Temple and Schur bounds for Cr₃Fe as a three-armed star

Sites 1, 3, 4 are Cr³⁺ (s = 3/2); site 2 is Fe³⁺ (s = 5/2). H = Σ J Sᵢ·Sⱼ over 3 bonds (model values, cm⁻¹):
J = 25 on 1–3
J = 12 on 1–4
J = 10 on 1–2
Bound E(S), the lowest energy of total spin S, and find the ground state's spin.

Bounds are rounded outwards (lower ones down, upper ones up), and the squared elements w and the terms of Schur's sum are rounded up. Errors and differences come from the printed numbers.

With S(…) summing spins, H is H₀ = 12 S₁·S(2,3,4) plus V = −2 S₁·S₂ + 13 S₁·S₃. If S(2,4) and S(2,3,4) have spins a and b, H₀ has Kambe's levels ε = −6 b(b+1) + 6 S(S+1) − 22.5. Piece by piece,
  −2 S₁·S₂ ≥ −2×(3/2)×(5/2) = −7.5
  13 S₁·S₃ ≥ −13×(3/2)×(3/2 + 1) = −48.75
So V ≥ −7.5 − 48.75 = −56.25.

By Weyl, a sector's nth level is at least its nth ε − 56.25; ρ is this bound for n = 2. Its first Kambe state has ⟨H⟩ = η ≥ E, where each bond of V adds J × projection factors × the dot product of the groups it joins. V's squared elements w to other states follow from 6j symbols, and only nonzero ones are listed. Temple gives E ≥ η − Σw/(ρ − η) if η < ρ. The Schur complement gives E ≥ L if L < ρ and Σ w/(ε − 56.25 − L) ≤ η − L.

S = 4, 10 multiplets: (a, b) = (4, 11/2) at ε = −117, (3, 9/2) at −51, (4, 9/2) at −51, (2, 7/2) at 3, …
  η = −117 − 2×(5/11)×(−39/4) + 13×(3/11)×(−39/4) = −6279/44, between −142.705 and −142.704, and ρ = −107.25.
  To (3, 9/2) at −51: w = 2²×27/22 < 4.91
  To (4, 9/2) at −51: w = (−5×2 − 8×13)²×27/1210 < 290
  Temple: E ≥ −142.705 − 294.91/35.454 ≥ −151.03.
  Schur: L = −149.66 works, as 4.91/42.41 + 290/42.41 ≤ 0.116 + 6.839 = 6.955 ≤ 6.955.

S = 3, 12 multiplets: (a, b) = (3, 9/2) at ε = −99, (4, 9/2) at −99, (2, 7/2) at −45, (3, 7/2) at −45, …
  η = −99 − 2×(17/36)×(−33/4) + 13×(1/3)×(−33/4) = −3047/24, between −126.959 and −126.958. The lowest ε is degenerate, so Weyl's E ≥ −155.25 stands.

S = 2, 12 multiplets: (a, b) = (2, 7/2) at ε = −81, (3, 7/2) at −81, (4, 7/2) at −81, (1, 5/2) at −39, …
  η = −81 − 2×(11/21)×(−27/4) + 13×(3/7)×(−27/4) = −3123/28, between −111.536 and −111.535. The lowest ε is degenerate, so Weyl's E ≥ −137.25 stands.

Diagonalization certifies −146.1932 ≤ E(4) ≤ −146.1931. Errors from that upper end, relative to η − E ≈ −142.704 + 146.1931 = 3.4891, with Schur and Ritz keeping the lowest Kambe states exactly:
  Weyl: ≥ −173.25 (775%)
  Temple: ≥ −151.03 (139%)
  1 state: ≥ −149.66 (99.4%), ≤ −142.704 (100%)
  3 states: ≥ −146.32 (3.6%), ≤ −145.99 (5.8%)
  6 states: ≥ −146.1947 (0.046%), ≤ −146.1869 (0.18%)
Second-order perturbation theory, −142.704 − 4.91/66 − 290/66 ≈ −147.17, is too low by 28% of η − E.

For other spins Weyl gives E(1) ≥ −119.25 from (1, 5/2), E(5) ≥ −113.25 from (4, 11/2), E(0) ≥ −101.25 from (1, 3/2), and no less for the rest. That leaves S = 3 and 4 open. With every sector diagonalized, E(4) ≤ −146.1931 and any other spin has E ≥ −130.819, so 4 is lowest, by at least 15.3741 cm⁻¹.